Temple's inequality for a lattice exciton on an open chain of three sites

The bonds ⟨ij⟩ are 1–2, 2–3. An electron hops with amplitude −t and a hole with −t′. They have energy U on the same site and V on bonded sites. Enclose the lowest eigenvalue E₀ for
  (a) t = 1; t′ = 1; U = −4; V = 0
  (b) t = 1; t′ = 3; U = −4; V = 0
  (c) t = 1; t′ = 2; U = −3; V = 0

Bounds on energies and overlaps are rounded outwards (lower ones down, upper ones up). Percentages come from the rounded numbers as printed.

(a) Let ψ depend on the particles' sites, in the order named. No off-diagonal element is positive, so by Perron–Frobenius some ground state is nonnegative and has every symmetry. Up to the site permutation (1 3), the amplitudes (with their weights) are ψ₁ on [1,1] (2), ψ₂ on [1,2] (2), ψ₃ on [1,3] (2), ψ₄ on [2,1] (2), ψ₅ on [2,2] (1). The weight w counts the configurations that share an amplitude. H is symmetric for the squared norm Σ wψ², and ⟨H⟩ = Σ wψ(Hψ)/Σ wψ². On the amplitudes, H acts as
  (Hψ)₁ = −4ψ₁ − ψ₂ − ψ₄
  (Hψ)₂ = −ψ₁ − ψ₃ − ψ₅
  (Hψ)₃ = −ψ₂ − ψ₄
  (Hψ)₄ = −ψ₁ − ψ₃ − ψ₅
  (Hψ)₅ = −2ψ₂ − 2ψ₄ − 4ψ₅

Delete row and column 5. What is left maps (3, 1, 1, 1) to (−14, −4, −2, −4), so none of its levels is below the smallest entry-by-entry ratio of the second vector to the first (Barta). By interlacing, the second level of these equations is at least β = −14/3. Then ⟨(H − E₀)(H − β)⟩ ≥ 0 gives E₀ ≥ ⟨H⟩ − σ²/(β − ⟨H⟩), for a state of variance σ² with ⟨H⟩ < β (Temple), while E₀ ≤ ⟨H⟩.

ψ = (2, 1, 0, 1, 4) has Hψ = (−10, −6, −2, −6, −20), and
  ⟨ψ|ψ⟩ = 8 + 2 + 2 + 16 = 28
  ⟨ψ|Hψ⟩ = −40 − 12 − 12 − 80 = −144
  ⟨Hψ|Hψ⟩ = 200 + 72 + 8 + 72 + 400 = 752
So ⟨H⟩ = −144/28 = −36/7 ≤ −5.1428 and σ² = 752/28 − (144/28)² ≈ 0.4082. In terms of the three sums, Temple's bound is (β⟨ψ|Hψ⟩ − ⟨Hψ|Hψ⟩)/(β⟨ψ|ψ⟩ − ⟨ψ|Hψ⟩), so E₀ ≥ [−(14/3)·(−144) − 752]/[−(14/3)·28 + 144] = −6.

ψ = (8, 5, 2, 5, 16) has Hψ = (−42, −26, −10, −26, −84), and
  ⟨ψ|ψ⟩ = 128 + 50 + 8 + 50 + 256 = 492
  ⟨ψ|Hψ⟩ = −672 − 260 − 40 − 260 − 1344 = −2576
  ⟨Hψ|Hψ⟩ = 3528 + 1352 + 200 + 1352 + 7056 = 13488
So ⟨H⟩ = −2576/492 = −644/123 ≤ −5.2357 and σ² = 13488/492 − (2576/492)² ≈ 0.0013. Then E₀ ≥ [−(14/3)·(−2576) − 13488]/[−(14/3)·492 + 2576] = −110/21 ≥ −5.2381. This state's squared overlap with the ground state is at least (β − ⟨H⟩)/(β − E₀) (Eckart), and so by the lower bound at least 0.995.

Hence −5.2381 ≤ E₀ ≤ −5.2357, a gap of 0.19% of the trial energy's depth below the best unsymmetrized configuration (at −4). Numerically (uncertified) E₀ ≈ −5.23607, so the lower bound has 85% of the slack.

(b) Now
  (Hψ)₁ = −4ψ₁ − 3ψ₂ − ψ₄
  (Hψ)₂ = −3ψ₁ − 3ψ₃ − ψ₅
  (Hψ)₃ = −3ψ₂ − ψ₄
  (Hψ)₄ = −ψ₁ − ψ₃ − 3ψ₅
  (Hψ)₅ = −2ψ₂ − 6ψ₄ − 4ψ₅

Delete row and column 4. What is left maps (5, 4, 2, 4) to (−32, −25, −12, −24), so β = −32/5.

ψ = (2, 2, 1, 2, 4) has Hψ = (−16, −13, −8, −15, −32), and
  ⟨ψ|ψ⟩ = 8 + 8 + 2 + 8 + 16 = 42
  ⟨ψ|Hψ⟩ = −64 − 52 − 16 − 60 − 128 = −320
  ⟨Hψ|Hψ⟩ = 512 + 338 + 128 + 450 + 1024 = 2452
So ⟨H⟩ = −320/42 = −160/21 ≤ −7.6190 and σ² = 2452/42 − (320/42)² ≈ 0.3311. Then E₀ ≥ [−(32/5)·(−320) − 2452]/[−(32/5)·42 + 320] = −505/64 ≥ −7.8907.

ψ = (7, 6, 3, 7, 15) has Hψ = (−53, −45, −25, −55, −114), and
  ⟨ψ|ψ⟩ = 98 + 72 + 18 + 98 + 225 = 511
  ⟨ψ|Hψ⟩ = −742 − 540 − 150 − 770 − 1710 = −3912
  ⟨Hψ|Hψ⟩ = 5618 + 4050 + 1250 + 6050 + 12996 = 29964
So ⟨H⟩ = −3912/511 ≤ −7.6555 and σ² = 29964/511 − (3912/511)² ≈ 0.0301. Then E₀ ≥ [−(32/5)·(−3912) − 29964]/[−(32/5)·511 + 3912] = −6159/802 ≥ −7.6796. This state's squared overlap with the ground state is at least 0.981.

Hence −7.6796 ≤ E₀ ≤ −7.6555, a gap of 0.66% of the trial energy's depth below the best unsymmetrized configuration (at −4). Numerically E₀ ≈ −7.6594, so the lower bound has 84% of the slack.

(c) Now
  (Hψ)₁ = −3ψ₁ − 2ψ₂ − ψ₄
  (Hψ)₂ = −2ψ₁ − 2ψ₃ − ψ₅
  (Hψ)₃ = −2ψ₂ − ψ₄
  (Hψ)₄ = −ψ₁ − ψ₃ − 2ψ₅
  (Hψ)₅ = −2ψ₂ − 4ψ₄ − 3ψ₅

Delete row and column 5. What is left maps (5, 3, 2, 2) to (−23, −14, −8, −7), so β = −14/3.

ψ = (2, 2, 1, 2, 4) has Hψ = (−12, −10, −6, −11, −24), and
  ⟨ψ|ψ⟩ = 8 + 8 + 2 + 8 + 16 = 42
  ⟨ψ|Hψ⟩ = −48 − 40 − 12 − 44 − 96 = −240
  ⟨Hψ|Hψ⟩ = 288 + 200 + 72 + 242 + 576 = 1378
So ⟨H⟩ = −240/42 = −40/7 ≤ −5.7142 and σ² = 1378/42 − (240/42)² ≈ 0.1565. Then E₀ ≥ [−(14/3)·(−240) − 1378]/[−(14/3)·42 + 240] = −129/22 ≥ −5.8637.

ψ = (8, 7, 4, 8, 16) has Hψ = (−46, −40, −22, −44, −94), and
  ⟨ψ|ψ⟩ = 128 + 98 + 32 + 128 + 256 = 642
  ⟨ψ|Hψ⟩ = −736 − 560 − 176 − 704 − 1504 = −3680
  ⟨Hψ|Hψ⟩ = 4232 + 3200 + 968 + 3872 + 8836 = 21108
So ⟨H⟩ = −3680/642 = −1840/321 ≤ −5.7320 and σ² = 21108/642 − (3680/642)² ≈ 0.0217. Then E₀ ≥ [−(14/3)·(−3680) − 21108]/[−(14/3)·642 + 3680] = −2951/513 ≥ −5.7525. This state's squared overlap with the ground state is at least 0.981.

Hence −5.7525 ≤ E₀ ≤ −5.7320, a gap of 0.75% of the trial energy's depth below the best unsymmetrized configuration (at −3). Numerically E₀ ≈ −5.7356, so the lower bound has 82% of the slack.